Searching for the best lower bound from a fixed number of operators: 4 electrons in 4 orbitals of [HC≡C···CH₃···SH]⁻ with C1 2.72 Å from C5 and 1.91 Å from S

The reacting complex [HC≡C···CH₃···SH]⁻, with C1 2.72 Å from C5 and 1.91 Å from S, in a straight line. Bond lengths in Å: C1–H4 1.08. We keep 4 electrons in 4 localized RHF/6-31G* orbitals, and freeze the other 36. Filled in the mean field: 1 = σ(C1–H4), 2 = sp(C5). Empty: 3 = σ*(C1–S), 4 = σ*(C1–H4).

Let a_p and b_p remove an up and a down electron from orbital p, and E_pq = a_p†a_q + b_p†b_q. Then H = Σ h_pq E_pq + ½ Σ (pq|rs) (E_pq E_rs − δ_qr E_ps) is defined by these rounded integrals, with h_pq = h_qp and (pq|rs) = (qp|rs) = (rs|pq). Any others are set to zero. That can drop small repulsion integrals, apart from their mean field, which we add to h. With that and the rounding, this H is only a model of the active space. Energies are in millihartree.
h11 = −1708, h22 = −1260, h33 = −743, h44 = −792, h12 = −16, h13 = 31, h14 = −9, h23 = −24, h24 = −3, h34 = 2
(11|11) = 707, (11|22) = 238, (11|33) = 419, (11|44) = 642, (22|22) = 611, (22|33) = 207, (22|44) = 231, (33|33) = 504, (33|44) = 412, (44|44) = 638
(12|12) = 2, (13|13) = 25, (14|14) = 156, (23|23) = 13, (34|34) = 23
(11|12) = −14, (11|13) = 2, (11|14) = 2, (11|23) = −19, (11|24) = −5, (11|34) = 2, (22|12) = 7, (22|13) = −16, (22|14) = 3, (22|23) = 59, (22|24) = 10, (22|34) = −8, (33|12) = −7, (33|13) = 14, (33|14) = 96, (33|23) = −28, (33|24) = −3, (44|12) = −11, (44|14) = −19, (44|23) = −18, (44|24) = −4, (44|34) = −3
(12|13) = −4, (12|14) = −3, (12|34) = −2, (13|14) = 4, (13|23) = −3, (13|24) = −2, (13|34) = 21, (14|23) = −7, (14|24) = −4, (14|34) = −5, (23|24) = 2, (24|34) = −2

E₀ is the lowest energy of this finite-basis H for 4 electrons with total spin 0. ⟨H⟩ is linear in the moments γ_pq = ⟨E_pq⟩ and Γ(pq|rs) = ⟨E_pq E_rs⟩ − δ_qr γ_ps, the spin-free one- and two-electron reduced density matrices (RDMs). As H is real, we can take the state to be real, with γ_pq = γ_qp and Γ(pq|rs) = Γ(rs|pq) = Γ(qp|sr). Minimizing ⟨H⟩ over all values of the moments that meet a chosen set of necessary conditions is a semidefinite program, and gives a lower bound (the variational 2-RDM method, or bootstrap).

Our operators are the excitations E_pq, the triplet excitations M_pq = √6 b_p†a_q, the singlet pairs S_pq = b_q a_p + b_p a_q, the triplet pairs T_pq = √6 a_q a_p, the hole pairs S† and T†, and c_p = √2 a_p and c†. The square roots only clear fractions. Averaging a state over all directions of its spin leaves γ and Γ unchanged, so we always do so, for trial states too. Then γ and Γ determine the averages of our operators' products. Normal ordering gives
⟨E_pq†E_rs⟩ = δ_pr γ_qs + Γ(qp|rs)
⟨M_pq†M_rs⟩ = 3δ_pr γ_qs − Γ(qp|rs) − 2Γ(qs|rp)
⟨S_pq†S_rs⟩ = Γ(pr|qs) + Γ(ps|qr)
⟨T_pq†T_rs⟩ = Γ(pr|qs) − Γ(ps|qr)
For holes, add 2δ_pq w_rs + 2δ_rs w_pq − δ_ps w_rq − δ_rq w_ps to each Γ(pq|rs), where w = δ − γ.

The N-representability conditions that we impose are:
- Sum rules, two for the number of electrons and one for the total spin: Σ γ_pp = 4, Σ_r Γ(pq|rr) = 3γ_pq and Σ_r Γ(pr|rq) = 0.
- Box bounds: 0 ≤ γ_pp ≤ 2, 0 ≤ Γ(pp|qq) ≤ 4, and any other γ is within ±1 and Γ within ±2.
- ⟨A†A⟩ ≥ 0 for each single operator A above.
- The square O†O has ⟨O†O⟩ ≥ 0 for every real combination O of the operators in a chosen basis, so that their moment matrix ⟨A†B⟩ is positive semidefinite. It has a block for each type of operator, and the constant 1 counts as type E. Complete blocks give the P (S, T), Q (S†, T†) and G (E, M) conditions.

This H is small enough to diagonalize, so we do that first. To make a trial state, we take the main kets of the exact lowest state, and optimize and round their amplitudes. This trial state, which we don't normalize, gives an upper bound. In its kets, pq creates the singlet pair a_p†b_q† + a_q†b_p†, and pp creates a_p†b_p†.
ψ = 200|11 22⟩ − 18|22 44⟩ − 3|22 33⟩ − 2|11 33⟩ − |12 44⟩ + |14 23⟩ − |22 34⟩
Its energy is U ≈ −3684.468, and its correlation energy, counted from its first ket, is 14.5. The orbitals hold 1.98, 2.00, 0.00 and 0.02 electrons. By the gap we mean U minus the lower bound, and by a gain or loss a rise or fall of the lower bound. We also solve with complete blocks beforehand, and use that bound and E₀ to judge our progress and decide when to stop.

We start with the operators that come nearest to annihilating ψ, those whose ⟨A†A⟩ in ψ is under 0.5 times its average over all states with this number and spin:
Block E: all but the constant, E11, E22, E31, E32, E41 and E42
Block M: all but M31, M32, M41 and M42
Block S: all but S11, S12 and S22
Block S†: all but S33†, S34† and S44†
Block T: all but T12
Block T†: all but T34†
Block c: c3, c4
Block c†: c1†, c2†
The bound is then −4152.

We may add 15 operators, and want the smallest gap. We first choose them greedily. At each step we look for single operators or small groups that would rule out the current minimizer, and shortlist them, mainly by cheap estimates that use ψ. We try each candidate by solving again, and keep the one that raises the bound most per operator. Those that we show or work through are picked afterwards: the winner, and a sample that favours large gains and violations. Choices are made before rounding, and ties or very near ties are broken arbitrarily. Gains, losses and computed bounds follow from the rounded gaps, so a very small gain or loss shows as zero. Moments, matrix entries, weights and other diagnostics are each rounded from unrounded values, so they can disagree in the last digits, or show as zero when small. Numbers are computed in floating point unless they are called proved. Proved bounds are rounded outwards, and the windows between them come from the printed numbers, as do percentages. By the minimizer we mean the optimal moments, taken near their analytic centre if they aren't unique.

The dual solution is a certificate: it writes ⟨H⟩ as the bound plus nonnegative terms, such as weighted squares. A term's slack is its value in ψ, so the slacks add up to the gap and show where the bound, or ψ, falls short. In a tight certificate, an operator's square can therefore have a large weight only if the operator nearly annihilates ψ. A certificate's split into squares isn't unique, so squares that we quote in different places can come from different splits.

Step 1. The gap is 468. We try 29 candidates, and show 13.
Terms with most slack, taking at most one from each block: 156(2 + Γ(14|14)) has 284.
(a) The minimizer has Γ(14|14) = −2 (−0.18 in ψ; coefficient 156 in ⟨H⟩, counting every term with this moment), γ11 = 2, γ44 = 0, Γ(11|11) = 2 and Γ(44|44) = 0. For O = S11† + 0.6 S44†,
⟨O†O⟩ = [4 − 4γ11 + 2Γ(11|11)] + 0.36[4 − 4γ44 + 2Γ(44|44)] + 2.4Γ(14|14) = 0.00 + 1.44 − 4.80 = −3.36, against 1.0 in ψ.
Adding S44† would constrain Γ(14|14), Γ(14|24) and γ14, whose box-bound terms have slack 284 + 16 + 1 = 301. It gains 314.
(b) The minimizer has Γ(13|14) = −2 (−0.01 in ψ; coefficient 8 in ⟨H⟩), Γ(13|13) = −2 (−0.03 in ψ; coefficient 25 in ⟨H⟩), Γ(33|33) = 0, Γ(33|34) = 0, Γ(33|44) = 0 and Γ(34|43) = 0. For O = S11 + S33 + S34,
⟨O†O⟩ = 2Γ(11|11) + 2Γ(33|33) + [Γ(33|44) + Γ(34|43)] + 4Γ(13|13) + 4Γ(13|14) + 4Γ(33|34) = 4.00 + 0.00 + 0.00 − 8.00 − 8.00 + 0.00 = −12.00, against 3.8 in ψ.
Adding S11 would constrain Γ(14|14), Γ(13|13) and Γ(13|14), whose box-bound terms have slack 284 + 49 + 16 = 349. It gains 366.
Gains from other candidates: E31, E32 and E41 → 455; E31, E41 and E42 → 430; E41 → 351; M31 → 114; M31, M32 and M41 → 466; M32 → 62; M41 → 346; S11, S12 and S22 → 446; S22 → 36; T12 → 6; c3† → 4.
We keep S11, which takes a singlet pair from σ(C1–H4). To see why S44 and S11 go together, note that S44|22 44⟩ = S11|11 22⟩. These kets have amplitudes −18 and 200 in ψ, so they cancel in S44 + 0.09 S11. Its square averages to 0.00020 in ψ, against 0.032 for S44 alone. The new certificate has S11 in the square of S44 + 0.16 S33 + 0.1 S11 + 0.05 S34 + …, with weight 380, and its cross terms with S11 supply all of the coefficient 156 of Γ(14|14) in ⟨H⟩.

Step 2. The gap is 101.5. We try 21 candidates.
Slack in each block or other part of the certificate, leaving out any that rounds to zero: box bounds 100, M 1, S† 1.
Terms with most slack: 14(2 − Γ(14|23)) has 28; 13(2 + Γ(23|23)) has 26; 8.0(2 − Γ(14|24)) has 16.
As a check, we then solve for each operator not yet in block E, with these gains: the constant → 1.9; E11 → 1.9; E22 → 1.9; E31 → 21.5; E32 → 73.0; E41 → 44.6; E42 → 32.6.
And for each not yet in block M: M31 → 41.2; M32 → 58.2; M41 → 29.2; M42 → 54.0.
And for each not yet in block S: S12 → 45.8; S22 → 35.6.
And for each not yet in block S†: S33† → 38.6; S34† → 25.1; S44† → 17.3.
And for each not yet in block T: T12 → 1.9.
And for each not yet in block T†: T34† → 1.9.
And for each not yet in block c: c1 → 0.0; c2 → 1.8.
And for each not yet in block c†: c3† → 1.7; c4† → 0.0.
The best of these is also the best of our candidates. We keep E32, which moves an electron from sp(C5) to σ*(C1–S). The new certificate has E32 in the square of E14 − 0.93 E23 + 0.43 E13 − 0.13 E32 + …, with weight 55, and its cross terms with E32 supply all of the coefficient −14 of Γ(14|23) in ⟨H⟩.

Step 3. The gap is 28.54. We try 18 candidates, and show 8.
Slack by part: box bounds 24.0, E 2.6, M 1.1, S 0.7, S† 0.1.
(a) The minimizer has Γ(14|24) = 2 (0.01 in ψ; coefficient −8 in ⟨H⟩), γ11 = 1.99, γ44 = 0.02, Γ(11|44) = 0.01, Γ(14|41) = −0.01, Γ(22|44) = 0.03 and Γ(24|42) = −0.01. For O = M24 + 0.6 M41,
⟨O†O⟩ = [3γ44 − 2Γ(22|44) − Γ(24|42)] + 0.36[3γ11 − 2Γ(11|44) − Γ(14|41)] − 3.6Γ(14|24) = 0.01 + 2.15 − 7.20 = −5.04, against 2.1 in ψ.
Adding M41 would constrain Γ(14|24) and Γ(13|24), whose box-bound terms have slack 15.9 + 8.0 = 23.9. It gains 25.28.
(b) For O = E24 − 0.6 E41,
⟨O†O⟩ = [γ44 + Γ(24|42)] + 0.36[γ11 + Γ(14|41)] − 1.2Γ(14|24) = 0.01 + 0.71 − 2.40 = −1.68, against 0.70 in ψ.
Adding E41 would constrain Γ(14|24), whose box-bound term has slack 15.9. It gains 18.71.
Gains from other candidates: E31 → 8.02; E42 → 23.79; M32 → 7.46; M42 → 23.70; S12 → 24.55; S44† → 17.04.
We keep M41, which moves an electron from σ(C1–H4) to σ*(C1–H4) and flips its spin. Note that M14|22 44⟩ = −M41|11 22⟩. These kets have amplitudes −18 and 200 in ψ, so they cancel in M14 − 0.09 M41. Its square averages to 0.00030 in ψ, against 0.048 for M14 alone. The new certificate has M41 in the square of M14 + 0.18 M11 + 0.13 M22 − 0.1 M41 − 0.07 M24 + …, with weight 211, and its cross terms with M41 supply all of the coefficient −8 of Γ(14|24) in ⟨H⟩.

If a square averages to −v at the minimizer, forcing it up to zero should raise the bound by about kv²/2, where k is its stiffness. A new operator often gains more than that, since it allows other squares too. One extra solve gives the stiffness of every square: 1/k = gᵀ(∇²Φ)⁻¹g, where g is the gradient of that average with respect to the independent moments, and Φ = −μ Σ log det is the interior-point solver's barrier, summed over the blocks and scalar inequalities, at the central path's point with μ = gap/200. These estimates can be a poor guide, so we leave them out at steps where box bounds account for much of the gap, and out of a step's table, or its set of worked examples, if that has an estimate far above the gap.

Step 4. The gap is 3.26. We try 21 candidates, and show 8.
Terms with most slack: the square of E23 − 0.92 E14 − 0.44 E13 + 0.28 E24 + … with weight 49 has 2.2.
(a) The minimizer has Γ(14|23) = 0.18 (0.02 in ψ; coefficient −14 in ⟨H⟩). For A = S34 and B = S12,
⟨A†A⟩ = Γ(33|44) + Γ(34|43) = 0.0013
⟨A†B⟩ = Γ(13|24) + Γ(14|23) = 0.125, ⟨B†B⟩ = Γ(11|22) + Γ(12|21) = 1.98
So O = A − 0.06B has ⟨O†O⟩ = −0.0066, against 0.0061 in ψ.
Adding S12 would give the enlarged matrix the lowest eigenvalue −0.011, whose eigenvector's square has stiffness 5700, which suggests a gain of 0.34. It gains 0.84.
(b) The minimizer has Γ(14|23) = 0.18 (0.02 in ψ; coefficient −14 in ⟨H⟩), Γ(11|22) = 3.96, Γ(12|21) = −1.97, Γ(13|24) = −0.06, Γ(33|44) = 0.001 and Γ(34|43) = 0.001. For O = T34 + 0.04 T12,
⟨O†O⟩ = [Γ(33|44) − Γ(34|43)] + 0.0016[Γ(11|22) − Γ(12|21)] + 0.08[Γ(13|24) − Γ(14|23)] = 0.0000 + 0.0095 − 0.0192 = −0.0097, against 0.0073 in ψ.
Adding T12 would give eigenvalue −0.0094 and stiffness 5800, so we expect 0.26. It gains 0.37.
(c) The minimizer has Γ(14|23) = 0.18 (0.02 in ψ; coefficient −14 in ⟨H⟩). For A = E14, B = E23, C = E41 and D = E32,
⟨A†A⟩ = γ44 + Γ(14|41) = 0.018
⟨A†B⟩ = Γ(14|32) = −0.006, ⟨B†B⟩ = γ33 + Γ(23|32) = 0.004
⟨A†C⟩ = Γ(14|14) = −0.19, ⟨B†C⟩ = Γ(14|23) = 0.18, ⟨C†C⟩ = γ11 + Γ(14|41) = 1.98
⟨A†D⟩ = Γ(14|23) = 0.18, ⟨B†D⟩ = Γ(23|23) = −0.08, ⟨C†D⟩ = Γ(14|32) = −0.01, ⟨D†D⟩ = γ22 + Γ(23|32) = 2.00
So O = A − B + 0.2C − 0.1D has ⟨O†O⟩ = −0.066, against 0.033 in ψ.
Adding E41 would give eigenvalue −0.034 and stiffness 4400, so we expect 2.5. It gains 1.58.
Gains from other candidates: M31 → 1.20; S33†, S34† and S44† → 1.83; S34† → 0.14; S34† and S44† → 0.70; T34† → 0.37.
We keep E41, which moves an electron from σ(C1–H4) to σ*(C1–H4). Note that E14|22 44⟩ = E41|11 22⟩. These kets have amplitudes −18 and 200 in ψ, so they cancel in E14 + 0.09 E41. Its square averages to 0.00030 in ψ, against 0.016 for E14 alone. The new certificate has E41 in the square of E14 − 0.13 E24 + 0.12 E13 + 0.09 E41 + …, with weight 318, and its cross terms with E41 supply 58 of the coefficient 156 of Γ(14|14) in ⟨H⟩.

Step 5. The gap is 1.682. We try 16 candidates, and show 10.
Slack by part: E 0.89, M 0.18, S 0.33, S† 0.08, T 0.10, T† 0.10.
(a) For A = S11† and B = S44†,
⟨A†A⟩ = 4 − 4γ11 + 2Γ(11|11) = 0.022
⟨A†B⟩ = 2Γ(14|14) = −0.351, ⟨B†B⟩ = 4 − 4γ44 + 2Γ(44|44) = 3.97
So O = A + 0.1B has ⟨O†O⟩ = −0.0085, against 0.0015 in ψ.
Adding S44† would give eigenvalue −0.010 and stiffness 460, so we expect 0.023. It gains 0.456.
(b) The minimizer has Γ(11|33) = 0.010 (0.000 in ψ) and Γ(13|13) = −0.09 (−0.03 in ψ; coefficient 25 in ⟨H⟩). For A = M13 and B = M31,
⟨A†A⟩ = 3γ33 − 2Γ(11|33) − Γ(13|31) = 0.001
⟨A†B⟩ = −3Γ(13|13) = 0.28, ⟨B†B⟩ = 3γ11 − 2Γ(11|33) − Γ(13|31) = 5.94
So O = A − 0.05B has ⟨O†O⟩ = −0.012, against 0.0076 in ψ.
Adding M31 would give eigenvalue −0.016 and stiffness 2500, so we expect 0.32. It gains 0.511.
(c) The minimizer has Γ(22|22) = 1.989 (2.000 in ψ) and Γ(23|23) = −0.11 (−0.02 in ψ; coefficient 13 in ⟨H⟩). For A = S22† and B = S33†,
⟨A†A⟩ = 4 − 4γ22 + 2Γ(22|22) = 0.000
⟨A†B⟩ = 2Γ(23|23) = −0.21, ⟨B†B⟩ = 4 − 4γ33 + 2Γ(33|33) = 3.99
So O = A + 0.05B has ⟨O†O⟩ = −0.011, against 0.0064 in ψ.
Adding S33† would give eigenvalue −0.016 and stiffness 2500, so we expect 0.32. It gains 0.776.
Gains from other candidates: E11 → 0.054; E22 → 0.055; E31 → 0.425; M32 → 0.176; S12 → 0.194; S22 → 0.651; S33† and S44† → 1.235.
We keep S33†, which puts a singlet pair into σ*(C1–S). Note that S22†|11 33⟩ = S33†|11 22⟩. These kets have amplitudes −2 and 200 in ψ, so they cancel in S22† + 0.01 S33†. Its square averages to 0.0000032 in ψ, against 0.00040 for S22† alone. The new certificate has S33† in the square of S22† − 0.18 S23† − 0.05 S13† + 0.019 S33† + …, with weight 151, and its cross terms with S33† supply 12 of the coefficient 13 of Γ(23|23) in ⟨H⟩.

Step 6. The gap is 0.906. We try 15 candidates, and show 7.
(a) The minimizer has Γ(13|23) = 0.037 (0.00 in ψ; coefficient −6 in ⟨H⟩), Γ(13|13) = −0.063 (−0.030 in ψ; coefficient 25 in ⟨H⟩), Γ(11|11) = 1.98, Γ(11|12) = 0.00, Γ(11|22) = 3.96, Γ(12|21) = −1.98 and Γ(33|33) = 0.0021. For O = S33 − 0.04 S12 + 0.03 S11,
⟨O†O⟩ = 2Γ(33|33) + 0.0016[Γ(11|22) + Γ(12|21)] + 0.0018Γ(11|11) − 0.16Γ(13|23) + 0.12Γ(13|13) − 0.0048Γ(11|12) = 0.0042 + 0.0032 + 0.0036 − 0.0059 − 0.0076 + 0.0000 = −0.0025, against 0.0045 in ψ.
Adding S12 would give eigenvalue −0.0044 and stiffness 9200, so we expect 0.089. It gains 0.218.
(b) The minimizer has Γ(14|24) = 0.022 (0.010 in ψ; coefficient −8 in ⟨H⟩) and Γ(14|41) = −0.00020 (0.00005 in ψ; coefficient 156 in ⟨H⟩). For A = E14, B = E41 and C = E42,
⟨A†A⟩ = γ44 + Γ(14|41) = 0.015911
⟨A†B⟩ = Γ(14|14) = −0.17669, ⟨B†B⟩ = γ11 + Γ(14|41) = 1.984
⟨A†C⟩ = Γ(14|24) = 0.0224, ⟨B†C⟩ = γ12 + Γ(14|42) = 0.000, ⟨C†C⟩ = γ22 + Γ(24|42) = 1.98
So O = A + 0.09B − 0.01C has ⟨O†O⟩ = −0.000073, against 0.00030 in ψ.
Adding E42 would give eigenvalue −0.00062 and stiffness 150, so we expect less than 0.001. It gains 0.102.
(c) The minimizer has Γ(11|33) = 0.005 (0.000 in ψ) and Γ(13|13) = −0.063 (−0.030 in ψ; coefficient 25 in ⟨H⟩). For A = M13 and B = M31,
⟨A†A⟩ = 3γ33 − 2Γ(11|33) − Γ(13|31) = 0.0007
⟨A†B⟩ = −3Γ(13|13) = 0.19, ⟨B†B⟩ = 3γ11 − 2Γ(11|33) − Γ(13|31) = 5.94
So O = A − 0.03B has ⟨O†O⟩ = −0.0054, against 0.0016 in ψ.
Adding M31 would give eigenvalue −0.0077 and stiffness 8600, so we expect 0.25. It gains 0.374.
Gains from other candidates: M31, M32 and M42 → 0.580; S22 → 0.066; S34† → 0.019; S44† → 0.459.
We keep S44†, which puts a singlet pair into σ*(C1–H4). Note that S11†|22 44⟩ = S44†|11 22⟩. These kets have amplitudes −18 and 200 in ψ, so they cancel in S11† + 0.09 S44†. Its square averages to 0.0011 in ψ, against 0.033 for S11† alone. The new certificate has S44† in the square of S11† − 0.17 S23† + 0.1 S14† + 0.09 S44† + …, with weight 187, and its cross terms with S44† supply 67 of the coefficient 156 of Γ(14|14) in ⟨H⟩.

With 6 operators added, the bound is −3684.915 and the gap is 0.447. We stop here, because the gap is already small enough. From now on we allow only 6 operators, instead of 15.

Later choices can make earlier ones redundant, so we next try swaps. We take out each of the added operators in turn, try up to 20 likely others in its place, and list the best of them. For up to seven rounds we make the best swap, unless it gains very little. After the first round, a table may show only the best swap and a random sample of the others.

Swap 1. The gap is 0.447.
take out | gap without it | put in | gap then
E32 | 8.64 | S34† | 0.449
E41 | 2.445 | M31 | 1.120
M41 | 8.47 | S34† | 0.262
S11 | 0.908 | S34† | 0.432
S33† | 1.226 | S22 | 0.672
S44† | 0.906 | M31 | 0.532
Without M41, the minimizer has Γ(13|24) = 2 (−0.01 in ψ; coefficient −4 in ⟨H⟩). For A = S12† and B = S34†,
⟨A†A⟩ = 2 − γ11 − γ22 + Γ(11|22) + Γ(12|21) = 0.00
⟨A†B⟩ = Γ(13|24) + Γ(14|23) = 2.02, ⟨B†B⟩ = 2 − γ33 − γ44 + Γ(33|44) + Γ(34|43) = 1.98
So O = A − 0.6B has ⟨O†O⟩ = −1.7, against 0.70 in ψ.
We swap M41 for S34†.

Swap 2. The gap is 0.262.
Slack by part: E 0.058, M 0.104, S 0.031, S† 0.067, T 0.001, T† 0.001.
take out | gap without it | put in | gap then
E32 | 0.463 | E31 | 0.394
E41 | 1.869 | E31 | 0.944
S11 | 0.438 | M31 | 0.397
S33† | 1.339 | S22 | 0.790
S34† | 8.47 | E31 | 0.334
S44† | 1.452 | S12 | 0.691
These swaps would gain very little, if anything, so we stop.

A greedy search favours the blocks that it has already opened. So for each block that lacks more than 4 operators at the start, we also try filling it first, and using the others only once it stops gaining. In both stages we undo any last steps that gain little per operator. These are the operators picked, with the gap after each:
Block E first: E41 → 116.7; E31 → 45.9; E32 → 12.67; S11 → 1.544; S22 → 0.809; S44† → 0.502.
We also try a beam search, with a tighter shortlist. It extends each basis by only its most promising candidates, and keeps the best four such bases of each size, counting those with equal gaps as one. It picks these, with the gap after each: M31, M32 and M41 → 1.772; E41 → 1.415; S33† → 0.932; S44† → 0.577.

We can also work downwards, by completing blocks and then repeatedly dropping the new operators that the certificate needs least, until few enough are left:
blocks completed | new operators | gap with them all | left after pruning | gap
all | 23 | 0.135 | E32, E41, S11, S12, S33†, S44† | 0.370
We also try completing block E, but even that doesn't beat the greedy choice, so we don't prune it.

The best choice that we kept is E32, E41, S11, S33†, S34† and S44†, with a gap of 0.262 against the greedy 0.447. It has 5 operators in common with the greedy choice.

Completing every block, which gives all of P, Q and G, would leave a gap of 0.135. Adding the T1 and T2 conditions as well, ⟨O†O + OO†⟩ ≥ 0 for every cubic O, would leave 0.098.

The sum-of-squares certificate for the conditions that we chose, rounded to rational numbers and verified in exact arithmetic, proves E₀ ≥ −3684.731. These are some of its main squares:
weight | operator | slack
287 | S11† − 0.1 S23† + 0.09 S44† − 0.08 S24† + … | 0.014
256 | E14 + 0.19 E21 + 0.1 E33 + 0.09 E41 + … | 0.036
219 | S22† − 0.18 S12† − 0.13 S24† + 0.09 S23† + … | 0.020
74 | S14 − 0.39 S23 + 0.32 S13 − 0.23 S44 + … | 0.009
26 | M43 − 0.34 M13 + 0.22 M33 + 0.16 M34 + … | 0.021
19 | S33 + 0.9 S44 − 0.57 S34 − 0.2 S23 + … | 0.010
Since S11† puts an electron into the nearly full σ(C1–H4), it nearly annihilates ψ, and its square averages to only 0.033 there.

With the trial state, we have proved −3684.731 ≤ E₀ ≤ −3684.467, a window of 0.264, or 1.8% of ψ's correlation energy. Our earlier diagonalization gave E₀ ≈ −3684.565, so the lower bound is off by 0.166 and the upper by 0.098.